An infinite sheet of corner-sharing squares of CaH₂, with a cell of 8.4 bohr and model ions

The sheet has two perpendicular axes of 8.4 bohr, and each cell holds Ca at (0, 0, 0) and H at (1/2, 0, 0), (0, 1/2, 0), given as two fractions of those axes and a height z in bohr. The atoms are clamped model ions, with Z = 2, r_c = 1.75 for Ca, and Z = 1, r_c = 0 for H (a bare nucleus). They repel as point charges, and attract an electron by −Z[erf(2r/r_c + 2) + erf(2r/r_c − 2)]/2r. Electrons, N = 4 per cell, move in all of three-dimensional space with kinetic energy p²/2 and repulsion 1/r (atomic units). Bound the ground-state energy per cell, e, in the limit of large periodic supercells. Then do the same for a second geometry (trigonal-prismatic (1H) layer), with N = 4. That sheet has two axes of 6.3 bohr at 120°, and each cell holds Ca at (0, 0, 0) and H at (1/3, 2/3, 2.7), (1/3, 2/3, −2.7), given as two fractions of those axes and a height z in bohr.

Bounds are rounded outwards (lower ones down, upper ones up). Gaps, percentages and bounds on energy differences come from the printed numbers.

From below. Replace the repulsion by erf(r/s)/r with s = 2.5, which is smaller and has a positive Fourier transform. Its energy then lies above its tangent at any reference charge (Onsager). Neutralize each ion by Gaussian clouds ∝ exp(−r²/w²), with the charges Ca 2 (w = 3.1); H 0.8 (w = 0.52) + 0.2 (w = 0.9). The electrons become independent, and a cloud of charge q adds q erf(r/√(w² + s²))/r to its ion's potential, which makes it short-ranged:

r | 0.8 | 2 | 3 | 5 | 7
Ca | 0.40 | −0.13 | −0.18 | −0.030 | −0.0037
H | −0.83 | −0.14 | −0.033 | −0.0012 | ≈ 0

The constants per cell are −N/(s√π) = −0.9027 for the electrons' self-energy, −0.8737 for the clouds', and 0.2886 from the leftover repulsions Σqq′ erfc(d/√(w² + w′² + s²))/d between sites at distance d. They come from these pairs, at unrounded d:

pair | d | number per cell | energy
Ca–H | 4.200 | 4 | 0.2676
H–H | 5.940 | 4 | 0.0010
Ca–Ca | 8.400 | 2 | 0.0177
Ca–H | 9.391 | 8 | 0.0017
others | – | – | 0.0006

Neumann walls can only lower the levels, so cut space at a centred slab of thickness 11. Outside it the potential exceeds −0.021, so nothing there lies below the Fermi level, −0.213. Each screened ion's potential is negative from the walls on, so adding its mirror images lowers the potential inside and makes it periodic. Those bands are certified with 4268 cosine and plane waves, where a Schur complement for the others costs 0.027, and on 121 k-points, where concavity in k costs 0.0046. With both allowances they sum to at least −1.0213, and the occupied ones, with all but the farthest waves' part of that complement, are:

band | parity | near k = 0 | sampled range | electrons | energy
1 | even in z | −0.292 | −0.292 to −0.248 | 2 | −0.5383
2 | even in z | −0.213 | −0.255 to −0.213 | 2 | −0.4729
The energies total −1.0112. Concavity, the farthest waves and rounding take off another 0.0101.

From above. Take Bloch orbitals that vanish on the walls (4007 waves, periodic parts frozen around each of 36 k-points). Confining the electric field to the slab can only raise its energy (Thomson), which bounds the electrostatics by an Ewald sum over mirror images, whose cores only repel. The freezing damps exchange at separation r by no more than a factor 1 − (r/27)², and what lies beyond is negative and dropped.

trial state | kinetic | ions and Hartree ≤ | exchange ≤ | e ≤ | time
unpolarized | 1.2770 | −2.0931 | −0.9632 | −1.779 | 21 s

The lower bound depends on the clouds as follows, each with its own s. The sums list the three constants in the order above, and gaps are relative to the trial state's exchange energy.

clouds | s | constants + bands | e ≥ | gap to −1.779, over 0.9632 | time
points (w = 0) | 3.2 | −0.7052 − 1.0579 + 0.1270 − 1.0299 | −2.666 | 92% | 48 s
Ca 2 (w = 3.1); H 1 (w = 0.69) | 2.5 | −0.9027 − 0.8676 + 0.2911 − 1.0309 | −2.511 | 76% | 48 s
Ca 2 (w = 3.1); H 0.8 (w = 0.52) + 0.2 (w = 0.9) | 2.5 | −0.9027 − 0.8737 + 0.2886 − 1.0213 | −2.510 | 76% | 45 s

At fixed clouds, s trades two losses, measured here in the best trial state: the dropped repulsion erfc(r/s)/r, mirror images included, and the energy of the density's fluctuations about its mean.

s | dropped repulsion | fluctuations | constants + bands | e ≥
1.1 | 0.113 | 1.20 | −2.0516 − 1.3105 + 0.1530 − 0.1019 | −3.311
1.8 | 0.237 | 0.515 | −1.2538 − 1.0418 + 0.2075 − 0.5099 | −2.598
2.5 | 0.371 | 0.268 | −0.9027 − 0.8737 + 0.2886 − 1.0213 | −2.510
3.1 | 0.496 | 0.168 | −0.7280 − 0.7709 + 0.3800 − 1.4377 | −2.557
3.8 | 0.660 | 0.105 | −0.5939 − 0.6785 + 0.5129 − 1.9190 | −2.679

The walls can also be moved in. The spreads are the electrons' uncertified rms z.

slab | potential outside ≥ | e ≥ (Neumann) | spread | e ≤ (Dirichlet) | spread
7 | −0.16 | −2.574 | 1.18 | −1.706 | 1.04
9 | −0.058 | −2.519 | 1.13 | −1.765 | 1.19
11 | −0.021 | −2.510 | 1.09 | −1.779 | 1.27

So −2.510 ≤ e ≤ −1.779, a gap of 0.183 per electron. Per cell it is 76% of the trial exchange energy and 41% of the upper bound's size. Narrowing the slab to 7 costs 0.064 below and 0.073 above. At s = 2.5 the two losses make up 50.8% and 36.7% of the gap, and the band sum's allowances 4.3%, which leaves 8.2% for the rest.

The second sheet. With s = 2.3 and the clouds Ca 2 (w = 3.5); H 0.7 (w = 0.52) + 0.3 (w = 0.9), the pair terms include 0.3464 from 6 Ca–H at 4.530, 0.0004 from 1 H–H at 5.400, 0.1954 from 3 Ca–Ca at 6.300, 0.0003 from 6 H–H at 6.300 and 0.0149 from 6 Ca–H at 7.760. In a slab of 17, the floor outside is −0.0018 and the bands fill to −0.246:

band | parity | near k = 0 | sampled range | electrons | energy
1 | even in z | −0.383 | −0.383 to −0.301 | 2 | −0.6661
2 | odd in z | −0.309 | −0.309 to −0.246 | 2 | −0.5382
The energies total −1.2043. Concavity, the farthest waves and rounding take off another 0.0090.

trial state | kinetic | ions and Hartree ≤ | exchange ≤ | e ≤ | time
unpolarized | 1.2992 | −2.0952 | −0.9647 | −1.760 | 51 s

clouds | s | constants + bands | e ≥ | gap to −1.760, over 0.9647 | time
points (w = 0) | 2.9 | −0.7782 − 1.1673 + 0.0799 − 0.8461 | −2.712 | 99% | 82 s
Ca 2 (w = 3.5); H 1 (w = 0.69) | 2.3 | −0.9812 − 0.8651 + 0.5672 − 1.2186 | −2.498 | 77% | 72 s
Ca 2 (w = 3.5); H 0.7 (w = 0.52) + 0.3 (w = 0.9) | 2.3 | −0.9812 − 0.8689 + 0.5657 − 1.2133 | −2.498 | 77% | 78 s

s | dropped repulsion | fluctuations | constants + bands | e ≥
1 | 0.0978 | 1.39 | −2.2568 − 1.2836 + 0.3764 − 0.2310 | −3.395
1.6 | 0.209 | 0.639 | −1.4105 − 1.0459 + 0.4446 − 0.6385 | −2.651
2.3 | 0.363 | 0.319 | −0.9812 − 0.8689 + 0.5657 − 1.2133 | −2.498
2.9 | 0.522 | 0.195 | −0.7782 − 0.7641 + 0.7078 − 1.7151 | −2.550
3.4 | 0.679 | 0.137 | −0.6638 − 0.6960 + 0.8559 − 2.1552 | −2.660

slab | potential outside ≥ | e ≥ (Neumann) | spread | e ≤ (Dirichlet) | spread
12 | −0.040 | −2.512 | 2.64 | −1.744 | 2.54
15 | −0.0060 | −2.498 | 2.60 | −1.759 | 2.60
17 | −0.0018 | −2.498 | 2.59 | −1.760 | 2.61

So −2.498 ≤ e ≤ −1.760, a gap of 0.185 per electron. Per formula unit, the second energy minus the first lies between −0.719 and 0.750, though the upper bounds alone differ by 0.019.